The 1sσ level of CaH²⁰⁺ at R = 0.3 bohr

An electron in ℝ³ has H = −½Δ − 20/r_A − 1/r_B in atomic units, with A and B fixed 0.3 apart. In ξ = (r_A+r_B)/0.3 and η = (r_B−r_A)/0.3, 1sσ has axial angular momentum m = 0, no node in ξ and no node in η. We enclose the 1sσ eigenvalue E.

Bounds are rounded outwards (lower ones down, upper ones up). Gaps and percentages come from the printed numbers, unless stated otherwise.

At R = 0 the level is the 1s state of charge 21, at −441/2. At large R, 1sσ becomes A's n = 1 parabolic state with n₁ = 0, n₂ = 0, at −200. The multipole series −200 − 1/R estimates −203.3333, without proof.

With E = −(200/9)p², 2r_Ar_B(H−E) splits into
X = −∂(ξ²−1)∂ + p²(ξ²−1) − 6.3ξ on ξ > 1 and Y = −∂(1−η²)∂ + p²(1−η²) − 5.7η on |η| < 1.
Let α be X's lowest eigenvalue, and β Y's lowest. Both grow with p, and they cancel at the p of 1sσ. So any p and λ with α ≥ λ ≥ −β prove E ≥ −(200/9)p², and the reverse inequalities prove the reverse.

For a lower bound take p = 3.04 and λ = −0.28, and put ν = 6.3/2p = 315/304 and x = 6.08(ξ−1). Expand in Laguerre functions, f = e^(−x/2) Σ cₖLₖ(x). X is the diagonal 12.16(k+1/2) − ν(ν−1) − 6.3, plus D†D with D = x d/dx + x/2 − 11/304. D†D is a sum of squares that link neighbouring k. Dropping the squares that reach k ≥ 2 can only lower X + 0.28. It leaves a diagonal tail ≥ 24.3 and this form, exact in the proof and rounded here:
0.02251c₀² + 12.18c₁² + (0.03618c₀ + c₁)².
Gaussian elimination, here and below on the exact form, gives the pivots 0.0238 (c₀), 13.1 (c₁). Each negative one counts an eigenvalue under λ, and with no negative pivot, α ≥ −0.28.

On series Σ (2l+1)uₗPₗ(η) of Legendre polynomials, Y − 0.28 has the form Σ [(2l+1)(l²+l−5.98)uₗ² + 5.7(l+1)(uₗ−uₗ₊₁)² + 9.2416(l+1)(l+2)(uₗ−uₗ₊₂)²/(2l+3)]. Dropping the squares that reach l ≥ 6 leaves a tail ≥ 36.02 and this symmetric 6×6 band matrix:
l | diagonal | to l+1 | to l+2 | pivot
0 | 5.881 | −5.7 | −6.161 | 5.88
1 | 16.25 | −11.4 | −11.09 | 10.7
2 | 50.60 | −17.1 | −15.84 | 16.0
3 | 113.7 | −22.8 | −20.54 | 25.4
4 | 193.3 | −28.5 | – | 47.7
5 | 313.3 | – | – | 179
With no negative pivot, β ≥ 0.28 and E ≥ −(200/9)(3.04)² ≥ −205.4.

For an upper bound keep every square, but set the coefficients with k ≥ 2 or l ≥ 6 to zero, which can only raise α and β. At p = 3.02, λ = −0.3 and ν = 315/302, X + 0.3 gives
−0.004899c₀² + 12.08c₁² + (0.04305c₀ + c₁)² + (−0.9570c₁)²,
which is about −0.0030 at (c₀, c₁) = (1, 0), so α < −0.3. Y − 0.3 gives Σ [(2l+1)(l²+l−6)uₗ² + 5.7(l+1)(uₗ−uₗ₊₁)² + 9.1204(l+1)(l+2)(uₗ−uₗ₊₂)²/(2l+3)], which is about −2.8 at (u₀, u₁, u₂, u₃, u₄, u₅) = (24, 16, 8, 3, 1, 0). So β < 0.3 and E < −202.6.

Keeping N Laguerre and L Legendre terms, and tuning p, gives these bounds on E. The spreads are the distances between the two bounds on α, and on β, at the true p.
N | L | α spread | β spread | lower | upper | gap/(−E) | time
0 | 0 | – | – | −768 | none | – | 6 ms
2 | 2 | 9×10⁻⁶ | 7 | −582 | −150 | 212% | 20 ms
2 | 4 | 9×10⁻⁶ | 1 | −244 | −199 | 22% | 7 ms
2 | 6 | 9×10⁻⁶ | 0.02 | −203.84 | −203.30 | 0.27% | 6 ms
2 | 8 | 9×10⁻⁶ | 6×10⁻⁵ | −203.3374 | −203.3350 | 0.0012% | 6 ms
3 | 10 | 1×10⁻⁷ | 8×10⁻⁸ | −203.3351417 | −203.3351342 | 3.7×10⁻⁶% | 7 ms
The first row, with no squares, solves 2p + 3.15/p − 9.9225/p² = 12. With long cuts but one whole group of squares omitted, the bound is −437 without p²(1−η²) (115% too low), −243 without 5.7(1−η) (20% too low) and −203.388 without D†D (0.026% too low).

Uncertified, the eigenfunctions of X and Y for 1sσ have ⟨ξ⟩ = 1.166, ⟨ξ²⟩ = 1.388, ⟨η⟩ = 0.833 and ⟨η²⟩ = 0.721. So ⟨1/r_A⟩ = (20/3)(1.166 + 0.833)/(1.388 − 0.721) = 20.0, ⟨1/r_B⟩ = (20/3)(1.166 − 0.833)/(1.388 − 0.721) = 3.33. Their unrounded values give ⟨−½Δ⟩ = 200 and, by the virial theorem, dE/dR = 11.

Stretching CaH²⁰⁺ in 1sσ, cuts that reach a gap of 0.01% before rounding give:
R | p | N | L | E
0.15 | 1.5 | 2 | 6 | [−206.64, −206.62]
0.3 | 3.0 | 2 | 8 | [−203.34, −203.33]
0.5 | 5.0 | 2 | 9 | [−202.02, −201.99]
0.8 | 8.0 | 2 | 11 | [−201.27, −201.24]
1.2 | 12 | 2 | 14 | [−200.84, −200.83]
2.5 | 25 | 1 | 19 | [−200.42, −200.39]